Classical spins with off-diagonal, Dzyaloshinskii–Moriya and single-ion terms on the checkerboard lattice, with J₁, Γ₁, D₁, J₂ and A

The infinite checkerboard lattice consists of the integer points (x, y) with x + y odd, with metric R² = x² + y². Only symmetries that also keep the grid of points with x and y both even count. Each site has a classical unit vector S in three dimensions, and each pair of class 1 has the energy J₁ S·S′ − Γ₁ n_αn_β(S_αS′_β + S_βS′_α) + D₁ n·(S×S′) and each pair of class 2 has the energy J₂ S·S′. For the separation (x, y) from S to S′, n is the shortest integer vector along (x, y, 0), and α, β are the axes on which n is not zero. Each site adds A S_z².

class | R² | example | pairs per site
1 | 2 | (1,0) to (0,1) | 2
2 | 4 | (−1,0) to (1,0) | 1

Bound the ground-state energy per site, E₀, for (J₁, Γ₁, D₁, J₂, A) = (−1, 5, 1, 1, 3), (5, −2, 1, 3, −3), (−6, 6, 6, −3, 2) and (−1, 2, −5, 3, −3).

Decimal bounds, including those on singular values, are rounded outwards (lower ones down, upper ones up). Gaps come from the printed bounds.

The Luttinger–Tisza method relaxes |S| = 1 on every site to ⟨|S|²⟩ = 1 on average. The energy is then a quadratic form in Fourier modes, so E₀ ≥ min λ(k), where λ is the lowest eigenvalue of Λ = ½ Σ M e^(ik·r), summed over the separations r from one sublattice to another, with M the matrix of a bond S·MS′ (and twice the single-ion matrix at r = 0). Here k·r = ux + vy, and the sublattices are those of (0,1) and (1,0). The nonzero upper entries are
Λ(1x,1x) = Λ(1y,1y) = J₂ cos 2v
Λ(1x,2x) = Λ(1y,2y) = Λ(1z,2z) = 2J₁ cos u cos v
Λ(1x,2y) = Λ(1y,2x) = 2Γ₁ sin u sin v
Λ(1x,2z) = −2D₁ i cos u sin v
Λ(1y,2z) = 2D₁ i sin u cos v
Λ(1z,1z) = J₂ cos 2v + A
Λ(1z,2x) = 2D₁ i cos u sin v
Λ(1z,2y) = −2D₁ i sin u cos v
Λ(2x,2x) = Λ(2y,2y) = J₂ cos 2u
Λ(2z,2z) = J₂ cos 2u + A

Symmetric points of the zone, with some exact eigenvalues, are:
k₁ = (0°, 0°): J₂ − 2J₁ (×2), J₂ + A − 2J₁, 2J₁ + J₂ (×2), 2J₁ + J₂ + A
k₂ = (90°, 0°): −J₂, J₂, and four more
k₃ = (90°, 90°): −2Γ₁ − J₂ (×2), A − J₂ (×2), 2Γ₁ − J₂ (×2)

For (−1, 5, 1, 1, 3), the largest singular value of M is 6 in class 1 and 1 in class 2, and the single-ion term is at least 0, so term by term E₀ ≥ −2·6 − 1 = −13.
In floating point, λ = −1, −1.7016, −11 at the symmetric points. The least found is −11, at k₃. A grid of N steps along each reciprocal period misses at most B(2π/N)²/8, where B sums bounds on Λ's second derivatives in those phases. With B = 9, the grids N = 8, 64, 8192 (refined only where needed, in interval arithmetic) each have the least λ = −11, and so prove E₀ ≥ −11.70, −11.011, −11.0001, in 0.1 s.
Coplanar spins with periods (2,2), (2,−2), pointing along [0,1,0] at (1,0); [−1,0,0] at (0,1); [0,−1,0] at (3,0); [1,0,0] at (2,1), have energies per site, coupling by coupling, of (0, −10, 0, −1, 0) and E = −11. So −11.0001 ≤ E₀ ≤ −11. Relative to the size of the upper bound, the gaps were 18% (terms) and 0.00091% (Luttinger–Tisza, all from the grid and rounding).

For (5, −2, 1, 3, −3), the largest singular value of M is 7 in class 1 and 3 in class 2, and the single-ion term is at least −3, so term by term E₀ ≥ −2·7 − 3 − 3 = −20.
Here λ = −10, −6.4244, −7 at the symmetric points. The least found is −10, at k₁. With B = 14, the grids N = 8, 64, 8192 each have the least λ = −10, and so prove E₀ ≥ −11.1, −10.017, −10.0001, in 0.1 s.
Collinear spins with periods (2,0), (0,2), pointing along [0,0,−1] at (1,0); [0,0,1] at (0,1), have energies (−10, 0, 0, 3, −3) and E = −10. So −10.0001 ≤ E₀ ≤ −10. The gaps were 100% (terms) and 0.0010% (Luttinger–Tisza, all from the grid and rounding).

For (−6, 6, 6, −3, 2), the largest singular value of M is 12 in class 1 and 3 in class 2, and the single-ion term is at least 0, so term by term E₀ ≥ −2·12 − 3 = −27.
Here λ = −15, −11.6491, −9 at the symmetric points. The least found is −18.7684, at k = (28.9°, 28.9°). With B = 24, the grids N = 8, 64, 8192 have the least λ = −18.5299, −18.7645, −18.76838, and so prove E₀ ≥ −20.4, −18.794, −18.7684, in 0.1 s. The eigenvector there is elliptical, with axis ratio 0.72 on the first sublattice.
Coplanar spins, optimized in the 12-site cell with periods (2,2), (6,−6) (directions not listed), have energies (−8.90779, −1.94199, −7.08627, −1.45389, 0.76682) and E ≤ −18.6231. So −18.7684 ≤ E₀ ≤ −18.6231. The gaps were 45% (terms) and 0.78% (Luttinger–Tisza).

For (−1, 2, −5, 3, −3), the largest singular value of M is at most 8.072 in class 1 and 3 in class 2, and the single-ion term is at least −3, so term by term E₀ ≥ −2·8.072 − 3 − 3 ≥ −22.15.
Here λ = −2, −12.4659, −7 at the symmetric points. The least found is −12.4659, at k₂. With B = 17, the grids N = 8, 64, 8192 each have the least λ = −12.46586, and so prove E₀ ≥ −13.8, −12.487, −12.4659, in 0.1 s.
Noncoplanar spins, optimized in the 8-site cell with periods (4,0), (0,4) (directions not listed), have energies (0, 0, −9.1183, −1.2317, −2.1158) and E ≤ −12.4658. So −12.4659 ≤ E₀ ≤ −12.4658. The gaps were 78% (terms) and 0.00080% (Luttinger–Tisza, all from the grid and rounding).